A ground-state mean from energy bounds: the cluster model in a field on a triangle with a tail

Each site has a spin ½ with Pauli matrices X, Y, Z, and a string is a product of these. Enclose ⟨O⟩ in any ground state, for
  (a) H = −X₁Z₂Z₃ − Z₁X₂Z₃ − Z₁Z₂X₃Z₄ − Z₃X₄ − 3Y₁ − 3Y₂ − 3Y₃ − 2Y₄
    O = X₁Z₂Z₃
  (b) H = −2X₁Z₂Z₃ − 2Z₁X₂Z₃ − 2Z₁Z₂X₃Z₄ − 2Z₃X₄ − X₁ − X₂ − X₃ − X₄
    O = Z₁Z₂X₃Z₄
  (c) H = −2X₁Z₂Z₃ − 2Z₁X₂Z₃ − 2Z₁Z₂X₃Z₄ − 2Z₃X₄ − X₁ − X₂ − X₃ − 3X₄
    O = X₁ + X₂ + X₃ + X₄

Bounds are rounded outwards (lower ones down, upper ones up). Percentages come from the rounded numbers as printed.

(a) For an upper bound, start from the state with Y₁ = Y₂ = Y₃ = Y₄ = 1. With c = cos θ and s = sin θ, U = exp(iθG/2) has U†PU = cP + i·sPG if P anticommutes with G. Apply U in turn for
  G = Z₁Z₂Z₃, c₁ = 40/41, s₁ = 9/41
  G = Z₃Z₄, c₂ = 40/41, s₂ = 9/41
Only products of the fixed strings have nonzero means in the starting state, so ⟨X₁Z₂Z₃⟩ = ⟨Z₁X₂Z₃⟩ = s₁ = 9/41, ⟨Z₁Z₂X₃Z₄⟩ = 0, ⟨Z₃X₄⟩ = s₂ = 9/41, ⟨Y₁⟩ = ⟨Y₂⟩ = c₁ = 40/41, ⟨Y₃⟩ = c₁c₂ = 1600/1681, ⟨Y₄⟩ = c₂ = 40/41. This gives ⟨H⟩ = −9/41 − 9/41 − 9/41 − 3·(40/41) − 3·(40/41) − 3·(1600/1681) − 2·(40/41) ≤ −11.3188.

If K = H + λO has ⟨K⟩ ≥ L in every state, then in a ground state λ⟨O⟩ is at least L minus the trial energy.

For λ = 1, K = −Z₁X₂Z₃ − Z₁Z₂X₃Z₄ − Z₃X₄ − 3Y₁ − 3Y₂ − 3Y₃ − 2Y₄. On any set of mutually anticommuting strings P, Σ⟨P⟩² ≤ 1, because the operator Σ⟨P⟩P has the mean Σ⟨P⟩² and squares to that same number. These inequalities can be added with weights. The weighted sets
  3 × {Z₁X₂Z₃, Y₁}
  1 × {Z₁X₂Z₃, Y₂}
  3 × {Z₃X₄, Y₃}
  2 × {Z₁Z₂X₃Z₄, Y₂}
  1 × {Z₃X₄, Y₄}
  1 × {Z₁Z₂X₃Z₄, Y₄}
add up to 4⟨Z₁X₂Z₃⟩² + 3⟨Z₁Z₂X₃Z₄⟩² + 4⟨Z₃X₄⟩² + 3⟨Y₁⟩² + 3⟨Y₂⟩² + 3⟨Y₃⟩² + 2⟨Y₄⟩² ≤ 11. By Cauchy–Schwarz, with each squared coupling divided by its coefficient in that sum,
  ⟨K⟩² ≤ 11·(1/4 + 1/3 + 1/4 + 9/3 + 9/3 + 9/3 + 4/2) = 781/6,
so ⟨O⟩ ≥ (−√(781/6) + 11.3188) ≥ −0.091.

For λ = −3, K = −4X₁Z₂Z₃ − Z₁X₂Z₃ − Z₁Z₂X₃Z₄ − Z₃X₄ − 3Y₁ − 3Y₂ − 3Y₃ − 2Y₄. The weighted sets
  3 × {Z₁X₂Z₃, Y₂}
  6 × {X₁Z₂Z₃, Y₁}
  3 × {X₁Z₂Z₃, Y₂}
  4 × {X₁Z₂Z₃, Y₃}
  2 × {Z₃X₄, Y₃}
  1 × {Z₃X₄, Y₄}
  3 × {Z₁Z₂X₃Z₄, Y₄}
add up to 13⟨X₁Z₂Z₃⟩² + 3⟨Z₁X₂Z₃⟩² + 3⟨Z₁Z₂X₃Z₄⟩² + 3⟨Z₃X₄⟩² + 6⟨Y₁⟩² + 6⟨Y₂⟩² + 6⟨Y₃⟩² + 4⟨Y₄⟩² ≤ 22. By Cauchy–Schwarz,
  ⟨K⟩² ≤ 22·(16/13 + 1/3 + 1/3 + 1/3 + 9/6 + 9/6 + 9/6 + 4/4) = 2211/13,
so ⟨O⟩ ≤ (√(2211/13) − 11.3188)/3 ≤ 0.575.

Hence −0.091 ≤ ⟨O⟩ ≤ 0.575, which is 33% of [−1, 1]. Numerically (uncertified) ⟨O⟩ ≈ 0.229.

(b) For an upper bound, start from the state with Z₁X₂Z₃ = X₁Z₂Z₃ = Z₃X₄ = Z₁Z₂X₃Z₄ = 1. Apply U in turn for
  G = Z₁Z₂X₃Y₄, c₁ = 15/17, s₁ = −8/17
  G = Y₁X₂Z₃, c₂ = 24/25, s₂ = −7/25
  G = X₁Y₂Z₃, c₃ = 24/25, s₃ = −7/25
  G = Y₃X₄, c₄ = 40/41, s₄ = −9/41
Then ⟨X₁Z₂Z₃⟩ = c₃c₄ = 192/205, ⟨Z₁X₂Z₃⟩ = c₂c₄ = 192/205, ⟨Z₁Z₂X₃Z₄⟩ = c₁c₂c₃ = 1728/2125, ⟨Z₃X₄⟩ = c₄ = 40/41, ⟨X₁⟩ = −s₂ = 7/25, ⟨X₂⟩ = −s₃ = 7/25, ⟨X₃⟩ = −s₄ = 9/41, ⟨X₄⟩ = −s₁ = 8/17. This gives ⟨H⟩ = −2·(192/205) − 2·(192/205) − 2·(1728/2125) − 2·(40/41) − 7/25 − 7/25 − 9/41 − 8/17 ≤ −8.5740.

For λ = 3/2, K = −2X₁Z₂Z₃ − 2Z₁X₂Z₃ − (1/2)Z₁Z₂X₃Z₄ − 2Z₃X₄ − X₁ − X₂ − X₃ − X₄. The weighted sets
  2 × {Z₁X₂Z₃, X₁}
  2 × {X₁Z₂Z₃, X₂}
  2 × {Z₃X₄, X₃}
  1 × {Z₁Z₂X₃Z₄, X₄}
add up to 2⟨X₁Z₂Z₃⟩² + 2⟨Z₁X₂Z₃⟩² + ⟨Z₁Z₂X₃Z₄⟩² + 2⟨Z₃X₄⟩² + 2⟨X₁⟩² + 2⟨X₂⟩² + 2⟨X₃⟩² + ⟨X₄⟩² ≤ 7. By Cauchy–Schwarz,
  ⟨K⟩² ≤ 7·(4/2 + 4/2 + (1/4)/1 + 4/2 + 1/2 + 1/2 + 1/2 + 1) = 245/4,
so ⟨O⟩ ≥ (−√(245/4) + 8.574)/(3/2) ≥ 0.498.

From above we keep the trivial ⟨O⟩ ≤ 1.

Hence 0.498 ≤ ⟨O⟩ ≤ 1.000, which is 25% of [−1, 1]. Numerically ⟨O⟩ ≈ 0.813.

(c) For an upper bound, start from the state with Z₁X₂ = X₁Z₂ = Z₃ = X₄ = 1. Apply U in turn for
  G = Z₁Z₂X₃Y₄, c₁ = 4/5, s₁ = 3/5
  G = X₁Y₂Z₃, c₂ = 24/25, s₂ = −7/25
  G = Y₁X₂Z₃, c₃ = 24/25, s₃ = −7/25
Then ⟨X₁Z₂Z₃⟩ = c₂ = 24/25, ⟨Z₁X₂Z₃⟩ = c₃ = 24/25, ⟨Z₁Z₂X₃Z₄⟩ = s₁c₂c₃ = 1728/3125, ⟨Z₃X₄⟩ = 1, ⟨X₁⟩ = −s₃ = 7/25, ⟨X₂⟩ = −s₂ = 7/25, ⟨X₃⟩ = 0, ⟨X₄⟩ = c₁ = 4/5. This gives ⟨H⟩ = −2·(24/25) − 2·(24/25) − 2·(1728/3125) − 2 − 7/25 − 7/25 − 3·(4/5) ≤ −9.9059.

For λ = 1, K = −2X₁Z₂Z₃ − 2Z₁X₂Z₃ − 2Z₁Z₂X₃Z₄ − 2Z₃X₄ − 2X₄. The weighted sets
  2 × {Z₁X₂Z₃}
  2 × {X₁Z₂Z₃}
  2 × {Z₃X₄}
  3 × {Z₁Z₂X₃Z₄, X₄}
add up to 2⟨X₁Z₂Z₃⟩² + 2⟨Z₁X₂Z₃⟩² + 3⟨Z₁Z₂X₃Z₄⟩² + 2⟨Z₃X₄⟩² + 3⟨X₄⟩² ≤ 9. By Cauchy–Schwarz,
  ⟨K⟩² ≤ 9·(4/2 + 4/2 + 4/3 + 4/2 + 4/3) = 78,
so ⟨O⟩ ≥ (−√78 + 9.9059) ≥ 1.074.

For λ = −1, K = −2X₁Z₂Z₃ − 2Z₁X₂Z₃ − 2Z₁Z₂X₃Z₄ − 2Z₃X₄ − 2X₁ − 2X₂ − 2X₃ − 4X₄. The weighted sets
  2 × {Z₁X₂Z₃, X₁}
  2 × {X₁Z₂Z₃, X₂}
  2 × {Z₃X₄, X₃}
  3 × {Z₁Z₂X₃Z₄, X₄}
add up to 2⟨X₁Z₂Z₃⟩² + 2⟨Z₁X₂Z₃⟩² + 3⟨Z₁Z₂X₃Z₄⟩² + 2⟨Z₃X₄⟩² + 2⟨X₁⟩² + 2⟨X₂⟩² + 2⟨X₃⟩² + 3⟨X₄⟩² ≤ 9. By Cauchy–Schwarz,
  ⟨K⟩² ≤ 9·(4/2 + 4/2 + 4/3 + 4/2 + 4/2 + 4/2 + 4/2 + 16/3) = 168,
so ⟨O⟩ ≤ (√168 − 9.9059) ≤ 3.056.

Hence 1.074 ≤ ⟨O⟩ ≤ 3.056, which is 25% of [−4, 4]. Numerically ⟨O⟩ ≈ 1.828.